Delsarte–Yudin and Cohn–Woo three-point bounds for 44 particles on the sphere S⁷ with the Riesz repulsion 1/r^(3/2)

N = 44 classical particles lie on the unit sphere in ℝ⁸, and r is the chord between two. The energy E sums 1/r^(3/2) over all 946 pairs, and E₀ is its minimum.

Bounds are rounded outwards (lower ones down, upper ones up). The percentages that pairs and triples leave or close come from the printed bounds.

With t = x·y = 1 − r²/2, a pair has f(t) = 1/(2 − 2t)^(3/4). The zonal polynomials of S⁷ are P₁ = t, P₂ = (8t² − 1)/7, P₃ = (10t³ − 3t)/7, P₄ = (40t⁴ − 20t² + 1)/21, … By the addition theorem, each structure factor S_k = 1 + (1/22) Σ_pairs P_k(t) is a sum of squares. For h = Σ c_k P_k,
E = 968 c₀ − 22 h(1) + Σ_pairs (f − h) + 22 Σ_(k≥1) c_k S_k,
so E₀ ≥ 968 c₀ − 22 h(1) if h ≤ f and c₁, c₂, … ≥ 0.

Where should h touch f? The uniform moments are ⟨t^j⟩ = 0, 1/8, 0, 3/80, … If S₁ to S_m vanished, a particle's 43 partners would have Σ t^j = 44⟨t^j⟩ − 1 = −1, 9/2, −1, 13/20, … up to j = m. Rule m, the Gauss or Radau quadrature for these sums, puts w partners at each root t of a polynomial. As f's derivatives are nonnegative, its Hermite interpolant there is an h ≤ f. Each has c_k ≥ 0, and proves E₀ ≥ 22 Σ w f. The last column is the rule's own 1 + Σ w P_(m+1)(t), which no real configuration can make negative. All entries are calculated from the unrounded t and w.
m | polynomial | t (w) | f(t) | lower bound | S_(m+1)
1 | 43t + 1 | −0.023 (43) | 0.5844 | 552.8 | −5.1
2 | (t + 1)(12t − 1) | −1 (4.23), 1/12 (38.77) | 0.3536, 0.6347 | 574.2 | −4.6
3 | 10t² + 2t − 1 | −0.432 (16.53), 0.232 (26.47) | 0.4543, 0.7245 | 587.171 | 0
The rule for m = 4 is the same. Rule 3 has S₅ = 2.1, S₆ = 1.6, S₇ = 0.33, S₈ = 0.75, S₉ = 1.3, and nothing negative up to k = 16, so by duality those degrees add nothing.

For an explicit h of degree 3, round the nodes to −0.45, −0.45, 0.25, 0.25 (doubled where h is tangent). Calculated unrounded and shown to 6 decimals, f's divided differences are
order 0: 0.449989, 0.449989, 0.737788, 0.737788
order 1: 0.232753, 0.411142, 0.737788
order 2: 0.254842, 0.466637
order 3: 0.302565
h = 0.449989 + 0.232753(t + 0.45) + 0.254842(t + 0.45)² + 0.302565(t + 0.45)²(t − 0.25)
= 0.591015 + 0.455303t + 0.451509t² + 0.302565t³
= 0.647454 + 0.546072 P₁ + 0.39507 P₂ + 0.211795 P₃.
Here f − h = (t + 0.45)²(t − 0.25)² f⁽⁴⁾(ξ)/24 ≥ 0, h(1) = 1.80039 and E₀ ≥ 587.12.

Could real particles follow rule 3? Call its shells A, B. The polynomials ℓ_a = Σ ℓ_ak P_k that are 1 on shell a and 0 on the others are 0.3492 − 1.5076 P₁, 0.6508 + 1.5076 P₁. Sums of their products would be uniform averages, so a pair in shell c, at t, would carry 44 Σ ℓ_ak ℓ_bk P_k(t)/n_k − ℓ_a(1)δ_bc − ℓ_b(1)δ_ac triangles with the other sides a and b, where n_k = 1, 8 counts harmonics. The table uses the unrounded t and ℓ.
ab on c | Gram determinant | count
AA on A | 0.28 | 2.288
AB on A | 0.66 | 13.237
BB on A | 0.66 | 13.237
AA on B | 0.66 | 8.263
AB on B | 0.66 | 8.263
BB on B | 0.864 | 17.212
The counts aren't all integers. About one particle, each of its B partners would see others at azimuthal cosines −0.513 (×8.263), 0.188 (×17.212), so (from the unrounded values) their structure factors on S⁶ would start 0, 0, 0, 0.69, 2.12, 1.1.

For three distinct particles x, y, z let u = x·y, v = x·z, p = y·z − uv and q = (1 − u²)(1 − v²). The zonal polynomials of the azimuths about x become Q₀ = 1, Q₁ = p, Q₂ = (7p² − q)/6, Q₃ = (3p³ − pq)/2, Q₄ = (33p⁴ − 18p²q + q²)/16, Q₅ = (143p⁵ − 110p³q + 15pq²)/48, … Averaged over triples, M_k[i, j] = 42⟨u^i v^j Q_k⟩ + ⟨u^(i+j) (1 − u²)^k⟩ is positive semidefinite, by the same addition theorem, and the Gram determinant requires q ≥ p². A semidefinite program adds this up to total degree D, and interval arithmetic verifies its bound.
D | moments | nearest shells t (w) with w > 0.06, uncertified | lower bound | seconds
6 | 22 | −0.43 (16.5), 0.23 (26.5) | no gain | 0.1
8 | 40 | −0.43 (16.5), 0.23 (26.5) | no gain | 0.4
10 | 66 | −0.43 (16.5), 0.23 (26.5) | no gain | 0.6
12 | 101 | −0.43 (16.5), 0.23 (26.5) | no gain | 1.9

The best of 1000 numerical descents has, numerically, 5 kinds of site (15 + 10 + 10 + 6 + 3), with t from −0.542 to 0.354. Its verified energy gives 587.171 ≤ E₀ ≤ 587.836. Random positions average 630.44, so the correlation energy (the amount that the upper bound saves) is 42.60. Pairs alone leave 1.6% of the correlation energy. Triples close 0% of that at D = 6, 0% at D = 8, 0% at D = 10 and 0% at D = 12, leaving 1.6%.